Building Bazley's bound for ¹A′, ³A′ and ³A″ in LiHeH⁴⁺ (triangle with sides R and 3R/2 at 120°, R = 1.25 bohr)

Two electrons move in the continuum around fixed nuclei: H is a distance R from He and Li is 3R/2 from it, at an angle of 120°, where R = 1.25. In atomic units Ĥ = h₁ + h₂ + 1/r₁₂, with h = −∇²/2 − 1/r_H − 2/r_He − 3/r_Li. Energies omit the nuclear repulsion, 2/1.25 + 6/1.875 + 3/2.724 ≈ 5.901. The point group is Cs, with H at (1.71, 0, 0), He at (0.61, −0.59, 0) and Li at (−0.98, 0.39, 0). In each of the sectors ¹A′ (totally symmetric), ³A′ and ³A″ (transforming like z), the levels are E₀ ≤ E₁ ≤ …, with each multiplet counted once. Which configurations carry the lower bound on E₀?

Bounds are rounded outwards (lower ones down, upper ones up). Gaps and percentages come from the printed numbers.

The states of h below −0.91 are counted by the eigenvalues above 1 of its Birman–Schwinger kernel. Expanding that in 1950 Sturmians, with a bound on the rest, shows that eigenvalue number 28 is at most 0.972, so there are only 27: 18×a′ + 9×a″. Gaussian orbitals |i⟩ approximate those, and 10×a′ + 4×a″ more, marked °, allow for correlation. Bounds on their residuals prove h ≥ Σ eᵢ|i⟩⟨i| − 0.91(1 − P), where P projects on all 41. These are the main ones used below, with their radius about the centre of charge, their mean inverse distance from each kind of centre (which shows where they sit) and their e:

orbital | √⟨r²⟩ | ⟨1/r_H⟩ | ⟨1/r_He⟩ | ⟨1/r_Li⟩ | e
1a′ | 1.17 | 0.38 | 0.56 | 2.96 | −5.956
2a′ | 1.14 | 0.84 | 2.02 | 0.61 | −4.388
3a′ | 1.71 | 0.94 | 0.77 | 0.58 | −2.698
1a″ | 1.64 | 0.46 | 0.63 | 0.73 | −2.544
4a′ | 1.6 | 0.66 | 0.77 | 0.82 | −2.490
5a′ | 2.0 | 0.57 | 0.71 | 0.69 | −2.214
6a′ | 2.2 | 0.41 | 0.46 | 0.79 | −2.106
2a″ | 2.1 | 0.52 | 0.61 | 0.59 | −1.920
7a′ | 2.4 | 0.46 | 0.65 | 0.50 | −1.848
10a′ | 2.9 | 0.50 | 0.47 | 0.49 | −1.372
4a″ | 3.3 | 0.32 | 0.38 | 0.40 | −1.363
13a′ | 3.9 | 0.28 | 0.35 | 0.38 | −1.180
7a″ | 4.0 | 0.30 | 0.34 | 0.34 | −1.072
10a″° | 2.5 | 0.43 | 0.68 | 0.67 | −0.730
23a′° | 2.4 | 0.48 | 1.11 | 1.10 | −0.395
12a″° | 2.5 | 0.43 | 0.67 | 1.05 | −0.337
26a′° | 2.4 | 0.66 | 0.83 | 1.44 | −0.192

Without repulsion a configuration has its bare energy, the sum of its e. A state with an electron outside P is only known to lie above −5.956 − 0.91 = −6.866, a ceiling on every bound from these orbitals. Bazley's projection restores part of the repulsion: by Cauchy–Schwarz, 1/r₁₂ is at least the operator that is (Q r₁₂ Q)⁻¹ on a set Q of configurations and 0 elsewhere, so that replacement lowers every level. A bound is set either by an eigenvalue of the matrix inside Q or by something left outside. Q starts from the lowest configuration. Each later step adds the lowest one outside if that holds the bound down, and otherwise the one that gains most at that step. The first few give a certificate: with their bare energies D on a diagonal and a rounded matrix M ≥ Q r₁₂ Q, completing squares in D + M⁻¹ − x leaves as many negative ones as there are eigenvalues below x. That is done with the exact M⁻¹ and shown rounded, without terms under 0.0005, and rounding M and x can leave it a little below the table's row for the same configurations. The conclusions use each table's last row, and not these short certificates.

¹A′ has 28·29/2 (a′⊗a′) + 13·14/2 (a″⊗a″) = 497 configurations. From above, 256 correlated Gaussians give −10.2773, which leaves 1.6347 to recover from bare (1a′)².

added to Q | its bare energy | bound set by | E₀ ≥ | recovered
(1a′)² | −5.956 − 5.956 = −11.912 | Q's matrix | −10.577 | 81.7%
1a′ 6a′ | −5.956 − 2.106 = −8.062 | Q's matrix | −10.561 | 82.6%
1a′ 5a′ | −5.956 − 2.214 = −8.170 | Q's matrix | −10.551 | 83.3%
1a′ 26a′° | −5.956 − 0.192 = −6.148 | Q's matrix | −10.542 | 83.8%
1a′ 23a′° | −5.956 − 0.395 = −6.351 | Q's matrix | −10.534 | 84.3%
1a′ 13a′ | −5.956 − 1.180 = −7.136 | Q's matrix | −10.525 | 84.8%
1a′ 2a′ | −5.956 − 4.388 = −10.344 | Q's matrix | −10.518 | 85.3%
all 497 |  | Q's matrix | −10.393 | 92.9%

For the first three, with x = −10.554:

rows of M | rows of M⁻¹, to four decimals | diagonal of D + M⁻¹ − x
0.750  −0.139  −0.116 | 1.3651  0.1061  0.0784 | 0.0071
−0.139  1.795  −0.010 | 0.1061  0.5654  0.0088 | 3.0574
−0.116  −0.010  2.033 | 0.0784  0.0088  0.4964 | 2.8804

The quadratic form is about 3.057(v₂ + 0.035v₁ + 0.003v₃)² + 2.880(v₃ + 0.027v₁)² + 0.0013v₁². Outside Q nothing is below 1a′ 2a′ at −10.344, so E₀ ≥ −10.554, against the table's −10.551.

³A′ has 28·27/2 (a′⊗a′) + 13·12/2 (a″⊗a″) = 456 configurations. From above, 256 correlated Gaussians give −9.7950, which leaves 0.5490 to recover from bare 1a′ 2a′.

added to Q | its bare energy | bound set by | E₀ ≥ | recovered
1a′ 2a′ | −5.956 − 4.388 = −10.344 | Q's matrix | −9.837 | 92.3%
1a′ 4a′ | −5.956 − 2.490 = −8.446 | Q's matrix | −9.828 | 94.0%
2a′ 4a′ | −4.388 − 2.490 = −6.878 | Q's matrix | −9.825 | 94.5%
2a′ 6a′ | −4.388 − 2.106 = −6.494 | Q's matrix | −9.822 | 95.1%
1a′ 3a′ | −5.956 − 2.698 = −8.654 | Q's matrix | −9.820 | 95.4%
1a′ 7a′ | −5.956 − 1.848 = −7.804 | Q's matrix | −9.818 | 95.8%
1a′ 10a′ | −5.956 − 1.372 = −7.328 | Q's matrix | −9.818 | 95.8%
all 456 |  | Q's matrix | −9.803 | 98.5%

For the first three, with x = −9.826:

rows of M | rows of M⁻¹, to four decimals | diagonal of D + M⁻¹ − x
1.972  −0.297  −0.167 | 0.5232  0.0822  0.0443 | 0.0052
−0.297  1.865  0.049 | 0.0822  0.5495  −0.0070 | 1.9295
−0.167  0.049  1.881 | 0.0443  −0.0070  0.5357 | 3.4837

The quadratic form is about 3.484(v₃ + 0.013v₁ − 0.002v₂)² + 1.929(v₂ + 0.043v₁)² + 0.0012v₁². Outside Q nothing is below 1a′ 3a′ at −8.654, so E₀ ≥ −9.826, against the table's −9.825.

³A″ has 28·13 (a′⊗a″) = 364 configurations. From above, 256 correlated Gaussians give −7.8883, which leaves 0.6117 to recover from bare 1a′ 1a″.

added to Q | its bare energy | bound set by | E₀ ≥ | recovered
1a′ 1a″ | −5.956 − 2.544 = −8.500 | Q's matrix | −7.938 | 91.9%
1a′ 4a″ | −5.956 − 1.363 = −7.319 | Q's matrix | −7.929 | 93.3%
1a′ 10a″° | −5.956 − 0.730 = −6.686 | Q's matrix | −7.922 | 94.5%
1a″ 6a′ | −2.544 − 2.106 = −4.650 | Q's matrix | −7.920 | 94.8%
1a′ 2a″ | −5.956 − 1.920 = −7.876 | Q's matrix | −7.918 | 95.1%
1a′ 12a″° | −5.956 − 0.337 = −6.293 | Q's matrix | −7.916 | 95.5%
1a′ 7a″ | −5.956 − 1.072 = −7.028 | Q's matrix | −7.915 | 95.6%
all 364 |  | Q's matrix | −7.897 | 98.6%

For the first three, with x = −7.923:

rows of M | rows of M⁻¹, to four decimals | diagonal of D + M⁻¹ − x
1.779  −0.374  −0.179 | 0.5884  0.0885  0.0759 | 0.0114
−0.374  3.171  −0.800 | 0.0885  0.3587  0.1304 | 0.9627
−0.179  −0.800  2.322 | 0.0759  0.1304  0.4814 | 1.7184

The quadratic form is about 1.718(v₃ + 0.044v₁ + 0.076v₂)² + 0.953(v₂ + 0.087v₁)² + 0.0008v₁². Outside Q nothing is below 1a′ 2a″ at −7.876, so E₀ ≥ −7.923, against the table's −7.922.

Taking out of the full Q every configuration with an orbital of one symmetry lowers the bounds by:

orbitals | ¹A′ | ³A′ | ³A″
a′ | 1.519 (to bare (1a′)²) | 0.541 (to bare 1a′ 2a′) | 0.603 (to bare 1a′ 1a″)
a″ | 0.016 | under 0.001 | 0.603 (to bare 1a′ 1a″)

The full bounds took 28 s. In the vector that attains each (uncertified), the slack comes from the projected repulsion and from replacing h by e. Those two parts reach from the unrounded bound up to that vector's own true energy, and so need not add up to the gap to the Gaussians' upper bound. That gap is also given relative to the ionization energy (the ion's ground energy, from a separate trial function, less this level's upper bound: −5.953 + 10.277 = 4.324 for ¹A′, −5.953 + 9.795 = 3.842 for ³A′, −5.953 + 7.888 = 1.935 for ³A″).

sector | leading weights | true − projected repulsion | ⟨h₁ + h₂⟩ − bare | gap
¹A′ | (1a′)² 0.920, 1a′ 2a′ 0.066, 1a′ 6a′ 0.0029 | 1.4797 − 1.3567 = 0.1230 | 0.0131 | 0.1157 (2.7%)
³A′ | 1a′ 2a′ 0.995, 1a′ 4a′ 0.0022, 1a′ 3a′ 0.00094 | 0.5337 − 0.5318 = 0.0019 | 0.0057 | 0.0080 (0.21%)
³A″ | 1a′ 1a″ 0.933, 1a′ 2a″ 0.054, 1a′ 4a″ 0.0093 | 0.5552 − 0.5505 = 0.0047 | 0.0056 | 0.0087 (0.45%)